Borromean windows of AABB and its parts, in Gaussian wells

Particles move in the three-dimensional continuum at zero total momentum, with H = Σkᵢpᵢ² + gΣxᵢⱼ v(rᵢⱼ), p = −i∇ and v(r) = −exp(−r²). Here k = ħ²/2m is 1 for A and 1 for B, and x is 0.5 for AA, 1 for AB and 0.5 for BB. Like particles are bosons. For AAB, ABB and AABB, numbered as written, bound the critical g above which H has negative spectrum. Which can be bound while none of their parts is?

Bounds are rounded outwards (lower ones down, upper ones up), which can only narrow a proved window. The table's ratios come from the printed bounds, and are also rounded outwards.

Counting nodes at zero energy shows that p² + gv first binds at g₀ ∈ [2.684, 2.6841]. So a pair binds at g₀(kᵢ + kⱼ)/x, which is in [10.736, 10.737] for AA, [5.368, 5.369] for AB and [10.736, 10.737] for BB.
If the kinetic energy T is at least Σaᵢⱼpᵢⱼ², with each pᵢⱼ conjugate to rᵢⱼ, then H ≥ 0 for g ≤ g₀ min(a/x). The naive shares (kᵢ + kⱼ)/(number of bodies − 1) drop each pair's overall motion, and Hall and Post's (kᵢ + kⱼ)(mᵢ + mⱼ)/Σm do not. Better still, take a simplex with squared edges Dᵢⱼ, put (Dⱼₗ − Dᵢₗ)/2Dᵢⱼ of each spectator's pₗ into pᵢⱼ, match T whenever pᵢ = −pⱼ and the rest vanish, and tune D until a is nearly proportional to x. Shares and their equations are exact rationals, used unrounded, and decimals of a/x are rounded down. In the other direction, a trial state has negative energy above g = ⟨T⟩/⟨−Σxv⟩.

AAB. For AA and AB, the naive a/x = (2, 1) gives 2.684, and Hall and Post's (8/3, 4/3) gives 3.578. Edges D₁₂ = 26 and D₁₃ = 21 give p₁₂ = (p₁ − p₂)/2 and p₁₃ = (p₁ − p₃)/2 − (5/42)p₂. Matching needs
a₁₂ + (338/441) a₁₃ = 2
(1/4) a₁₂ + (505/441) a₁₃ = 2
so T = (668/841) p₁₂² + (1323/841) (p₁₃² + p₂₃²). Now a/x ≥ (1.588, 1.573), and nothing binds up to 4.221. A Gaussian with ⟨r²⟩ ≈ (3.56, 2.90) has ⟨T⟩ ≤ 2.943 and ⟨Σxv⟩ ≤ −0.4786, so its energy is negative from g = 6.150.

ABB. For AB and BB, the naive a/x = (1, 2) gives 2.684, and Hall and Post's (4/3, 8/3) gives 3.578. Edges D₁₂ = 21 and D₂₃ = 26 give p₁₂ = (p₁ − p₂)/2 + (5/42)p₃ and p₂₃ = (p₂ − p₃)/2. Matching needs
(505/441) a₁₂ + (1/4) a₂₃ = 2
(338/441) a₁₂ + a₂₃ = 2
so T = (1323/841) (p₁₂² + p₁₃²) + (668/841) p₂₃². Now a/x ≥ (1.573, 1.588), and nothing binds up to 4.221. A Gaussian with ⟨r²⟩ ≈ (2.90, 3.56) has ⟨T⟩ ≤ 2.943 and ⟨Σxv⟩ ≤ −0.4786, so its energy is negative from g = 6.150.

AABB. For AA, AB and BB, the naive a/x = (4/3, 2/3, 4/3) gives 1.789, and Hall and Post's (2, 1, 2) gives 2.684. Edges D₁₂ = 26, D₁₃ = 24 and D₃₄ = 26 give p₁₂ = (p₁ − p₂)/2, p₁₃ = (p₁ − p₃)/2 − (1/24)p₂ + (1/24)p₄ and p₃₄ = (p₃ − p₄)/2. Matching needs
a₁₂ + (169/144) a₁₃ = 2
(1/4) a₁₂ + (137/96) a₁₃ + (1/4) a₃₄ = 2
(169/144) a₁₃ + a₃₄ = 2
so T = (73/121) p₁₂² + (144/121) (p₁₃² + p₁₄² + p₂₃² + p₂₄²) + (73/121) p₃₄². Now a/x ≥ (1.206, 1.190, 1.206), and nothing binds up to 3.193. A Gaussian with ⟨r²⟩ ≈ (3.20, 2.96, 3.20) has ⟨T⟩ ≤ 4.472 and ⟨Σxv⟩ ≤ −0.9614, so its energy is negative from g = 4.652.

Sums of correlated Gaussians (their number and time in brackets) give upper bounds. The last column is the critical g relative to the g at which one of the cluster's pairs first binds, so it is at most 1.
cluster | critical g ≥ | ≤, small basis | ≤, large basis | ratio
AAB | 4.221 | 4.964 (8, 0.2 s) | 4.937 (32, 1.5 s) | [0.786, 0.920]
ABB | 4.221 | 4.964 (8, 0.2 s) | 4.937 (32, 1.4 s) | [0.786, 0.920]
AABB | 3.193 | 4.023 (10, 0.4 s) | 4.010 (48, 10 s) | [0.594, 0.748]
AAB is bound with no bound part for 4.937 < g ≤ 5.368. ABB is bound with no bound part for 4.937 < g ≤ 5.368. AABB is bound with no bound part for 4.010 < g ≤ 4.221.